Forces and potentials from energy bounds for ¹A′ and ³A′ in LiHeH⁴⁺ (triangle with sides R and 3R/2 at 60°, R = 1.25 bohr)

Two electrons move in the continuum around fixed nuclei: Li is a distance R from He and H is 3R/2 from it, at an angle of 60°, where R = 1.25. In atomic units Ĥ = h₁ + h₂ + 1/r₁₂, with h = −∇²/2 − 3/r_Li − 2/r_He − 1/r_H. Energies omit the nuclear repulsion, 6/1.25 + 3/1.6536 + 2/1.875 ≈ 7.681. The point group is Cs, with Li at (0.54, 0, 0), He at (−0.54, −0.63, 0) and H at (−0.54, 1.25, 0). In each of the sectors ¹A′ (totally symmetric) and ³A′, the levels are E₀ ≤ E₁ ≤ …, with each multiplet counted once. What does an enclosure of E₀ prove about the exact state?

Bounds are rounded outwards (lower ones and ρ down, upper ones up), and the factor 2λ + 2c − s is rounded up. Relative widths come from the printed numbers.

Certified lower bounds on the levels of h include −6.790 (1a′), −4.576 (2a′), −3.328 (3a′) and −2.551 (4a′). Their sums bound the levels of Ĥ, as the repulsion is positive. Bazley's projection, 1/r₁₂ ≥ (Q r₁₂ Q)⁻¹ with Q spanned by the pairs of 22 orbitals, restores part of it:

sector | some low configurations without repulsion | Bazley's E₀ ≥ | Bazley's E₁ ≥
¹A′ | (1a′)² −13.580, 1a′ 2a′ −11.366, 1a′ 3a′ −10.118 | −12.085 | −10.329
³A′ | 1a′ 2a′ −11.366, 1a′ 3a′ −10.118, 1a′ 4a′ −9.341 | −10.592 | −9.421

A normalized ψ of K correlated Gaussians has λ = ⟨Ĥ⟩ and r = (Ĥ − λ)ψ. Even with half its kinetic energy, h is certified to stay above −12.1. So with T the electrons' kinetic energy and any s > 0, Ĥ + c ≥ (T + s)/2 for c = 24.2 + s/2. Given ρ ≤ E₁ and μ ≥ ⟨r|(Ĥ + c)⁻¹|r⟩, the weighted Temple inequality bounds λ − E₀ by ε = μ(ρ + c)/(ρ − λ). Where Bazley's bound on E₀ is closer, ε is the distance to that. The part χ of ψ orthogonal to the exact state lies above ρ and has ⟨χ|Ĥ − E₀|χ⟩ ≤ ε, so ‖χ‖² ≤ b = ε/(ρ − λ) and ⟨χ|T|χ⟩ ≤ τ = 2ε + (2λ + 2c − s)b. By hydrogen's inequality ⟨χ|1/r|χ⟩ ≤ ‖χ‖‖∇χ‖, its 1/r₁₂ is at most √(bτ), and its Σ1/r over both electrons twice that. For an operator A ≥ 0, √⟨A⟩ obeys the triangle inequality, so the exact mean lies between the two values (√⟨ψ|A|ψ⟩ ± √⟨χ|A|χ⟩)², once the larger is divided by 1 − b. Each step is rounded outwards, with μ covering the rounding of λ, and each ± has one more unit in its last digit for the rounding of the root before it.

¹A′ has ρ = −10.329, s = 5 and c = 26.7. Some smaller bases give:

K | λ | μ | ε | b | τ | √(T in ψ) ± √τ | exact T
32 | −11.9656 | 0.00306 | 0.0307 | 0.0188 | 0.522 | 2.631 ± 0.724 | [3.6, 11.5]
64 | −11.96682 | 0.000417 | 0.00417 | 0.00255 | 0.0708 | 2.631 ± 0.268 | [5.5, 8.5]
128 | −11.966973 | 4.30×10⁻⁵ | 0.000430 | 0.000263 | 0.00730 | 2.6309 ± 0.0856 | [6.47, 7.39]

At K = 256 (53 s), λ = −11.9669877 and μ = 5.46×10⁻⁶. Rounding up, ε = 0.0000546, b = 0.0000546/1.6379877 = 3.34×10⁻⁵, τ = 2·0.0000546 + 24.47·3.34×10⁻⁵ = 0.000927 and √(bτ) = 0.000176.

A | mean in ψ | its root ± √(bound in χ) | exact mean | relative width
T | 6.92160 | 2.6309 ± 0.0306 | [6.76, 7.09] | 4.8%
1/r₁₂ | 1.43153 | 1.1965 ± 0.0134 | [1.399, 1.464] | 4.5%
Σ1/r_Li | 4.99983 | 2.2360 ± 0.0189 | [4.91, 5.09] | 3.6%
Σ1/r_He | 2.04316 | 1.4294 ± 0.0189 | [1.98, 2.10] | 5.9%
Σ1/r_H | 1.23432 | 1.1110 ± 0.0189 | [1.192, 1.277] | 6.9%

³A′ has ρ = −9.421, s = 5 and c = 26.7. Some smaller bases give:

K | λ | μ | ε | b | τ | √(T in ψ) ± √τ | exact T
32 | −10.5762 | 0.00361 | 0.0158 | 0.0137 | 0.405 | 2.731 ± 0.638 | [4.3, 11.6]
64 | −10.57764 | 0.000486 | 0.00727 | 0.00629 | 0.186 | 2.731 ± 0.433 | [5.2, 10.1]
128 | −10.577828 | 5.49×10⁻⁵ | 0.000821 | 0.000710 | 0.0210 | 2.731 ± 0.146 | [6.6, 8.3]

At K = 256 (54 s), λ = −10.577846 and μ = 8.63×10⁻⁶. Rounding up, ε = 0.000129, b = 0.000129/1.156846 = 0.000112, τ = 2·0.000129 + 27.25·0.000112 = 0.00331 and √(bτ) = 0.000609.

A | mean in ψ | its root ± √(bound in χ) | exact mean | relative width
T | 7.45691 | 2.7307 ± 0.0577 | [7.14, 7.78] | 8.6%
1/r₁₂ | 0.76577 | 0.8751 ± 0.0248 | [0.723, 0.810] | 11%
Σ1/r_Li | 3.89916 | 1.9746 ± 0.0350 | [3.76, 4.04] | 7.2%
Σ1/r_He | 2.96934 | 1.7232 ± 0.0350 | [2.85, 3.10] | 8.4%
Σ1/r_H | 1.16437 | 1.0791 ± 0.0350 | [1.09, 1.25] | 14%

The total energy E is E₀ ∈ [λ − ε, λ] plus the centres' own [7.6808, 7.6809]. The virial theorem gives the force on a uniform stretch, −R dE/dR = E + ⟨T⟩:

state | E | E + ⟨T⟩ | dE/dR | the frame tends to
¹A′ | [−4.2863, −4.2860] | [2.4737, 2.8040] | [−2.25, −1.97] | expand
³A′ | [−2.8972, −2.8969] | [4.2428, 4.8831] | [−3.91, −3.39] | expand

The exact means are ordered (with overlapping ones in braces) as follows.
T: ¹A′ < ³A′
1/r₁₂: ³A′ < ¹A′
Σ1/r_Li: ³A′ < ¹A′
Σ1/r_He: ¹A′ < ³A′
Σ1/r_H: {³A′, ¹A′}